Is there a gap in a qubit chain with the move 001 ↔ 010?

Each site of an infinite chain has the states |0⟩, |1⟩, and H = Σhᵢ, where hᵢ acts on 3 consecutive sites as 3P₁ + (1/2)P₂, with orthogonal projectors on
P₁: 3|001⟩ − 2|010⟩
P₂: |100⟩
Bound Δ, the infimum of the positive spectrum over all finite defects and domain walls between zero-energy states.

All bounds are rounded outwards (lower ones down, upper ones up). The percentage width comes from the printed bounds, as does the percentage after “at least”, which is rounded down.

The moves conserve the count N(1). Up to period 3, the repeating patterns on which no term acts are 0, 1 and 011.

Upper bounds. H maps a finite defect in such patterns only to other shapes and positions of it, and any positive level among these is at least Δ (z is the Bloch phase per step, tried at ±1). A search of hundreds of defects for low levels gave these examples:
- …000 1 000… only hops, in steps of 1. On it 26H = 91 − 36z − 36z⁻¹. At z = 1 this is 19/26.
- …111 000… cannot move. On it H = 1/2.
- …111 00 111… and …111 010 111… form a closed class, which stays in place. On it 26H = [[67,−36], [−36,24]]. Here the lowest level is (91 − √7033)/52 ≤ 0.137251.

On 4 sites, h₁+h₂ splits the strings on which it acts into connected classes:
0001 0010 0100: [[54,−36,0], [−36,78,−36], [0,−36,37]]/26, characteristic polynomial 338x³ − 2197x² + 3252x − 729, eigenvalues 0.272, 1.78, 4.44
0011 0101: [[27,−18], [−18,12]]/13, eigenvalues 0, 3
1000 (and 1 more with this spectrum): 1/2
1001 1010: [[67,−36], [−36,24]]/26, characteristic polynomial 26x² − 91x + 12, eigenvalues (91 − √7033)/52, (91 + √7033)/52

On 5 sites, h₁+h₂+h₃ has these classes:
00001 00010 00100 01000: [[54,−36,0,0], [−36,78,−36,0], [0,−36,91,−36], [0,0,−36,37]]/26, characteristic polynomial 676x⁴ − 6760x³ + 20587x² − 20334x + 5103, eigenvalues 0.379, 1.18, 3.23, 5.21
00011 00101 00110 01001 01010: [[54,−36,0,0,0], [−36,78,0,−36,0], [0,0,54,0,−36], [0,−36,0,91,−36], [0,0,−36,−36,48]]/26, eigenvalues 0.0902, 0.937, 2.54, 3.64, …
00111 01011: [[27,−18], [−18,12]]/13, eigenvalues 0, 3
01100 (and 3 more with this spectrum): 1/2
10001 10010 10100: [[67,−36,0], [−36,91,−36], [0,−36,37]]/26, eigenvalues 1/2, 55/26, 127/26
10011 10101 (and 1 more with this spectrum): [[67,−36], [−36,24]]/26, characteristic polynomial 26x² − 91x + 12, eigenvalues (91 − √7033)/52, (91 + √7033)/52

Lower bounds. Let εₘ be the least nonzero level of m consecutive terms with open ends. Terms more than 2 apart commute, so their products are ≥ 0, and ‖h‖ ≤ 3. Squaring the block and adding its translates, as Knabe did, then gives Δ ≥ (mεₘ − 2² × 3)/(m − 2), which no length below makes positive. More flexibly, a semidefinite program makes Σᵢⱼhᵢhⱼ/(m − |i − j|) − γΣhᵢ/m + Y⊗1 − 1⊗Y ≥ 0 on the block, where Y acts on the excited states of m − 1 terms, within each class of strings that they connect. Over all translates Y cancels and only distant products are missing, so H² ≥ γH and Δ ≥ γ.
m | largest matrix | εₘ ≥ | in the class of | unknowns in Y | γ | seconds
3 | 5 | 0.0902 | 00011 | 12 | fails (≈ −0.58) | 0.02
4 | 9 | 0.0902 | 000111 | 42 | 0.137250 | 0.06
5 | 14 | 0.0902 | 0001111 | – | not run | 0.01
6 | 28 | 0.0902 | 00011110 | – | not run | 0.02
7 | 48 | 0.0902 | 000111101 | – | not run | 0.04
8 | 90 | 0.0902 | 0001111011 | – | not run | 0.06
9 | 165 | 0.0902 | 00011110110 | – | not run | 0.1

What mattered at m = 4. Each version of that inequality is limited by a worst block state (uncertified), whose products at distance 0, 1, … add up to about the best γ, in units of its energy. With Y = 0 it has 39, 17, 44, ≈0% of its energy on successive terms, whereas Y forces equal shares.
version | % of its energy in the leading parts of h | products by distance | γ
Y = 0 | P₁: 90, P₂: 10 | 2.739, −0.782, −2.748, ≈0 | none
no products beyond distance 2 | P₁: 59, P₂: 41 | 1.9789, −0.8982, −1.0042 | 0.0765
full | P₂: 89, P₁: 11 | 0.781, −0.644, ≈0, ≈0 | 0.137250

So 0.137250 ≤ Δ ≤ 0.137251, a width of under 0.001% of the upper bound. The level ε₉ ≤ 0.0903, with 2, 88, 10, ≈0, ≈0, ≈0, ≈0, ≈0, ≈0% of its energy on successive terms (averaged over its degenerate states), lies at least 34% below Δ: the ends put it inside the bulk gap.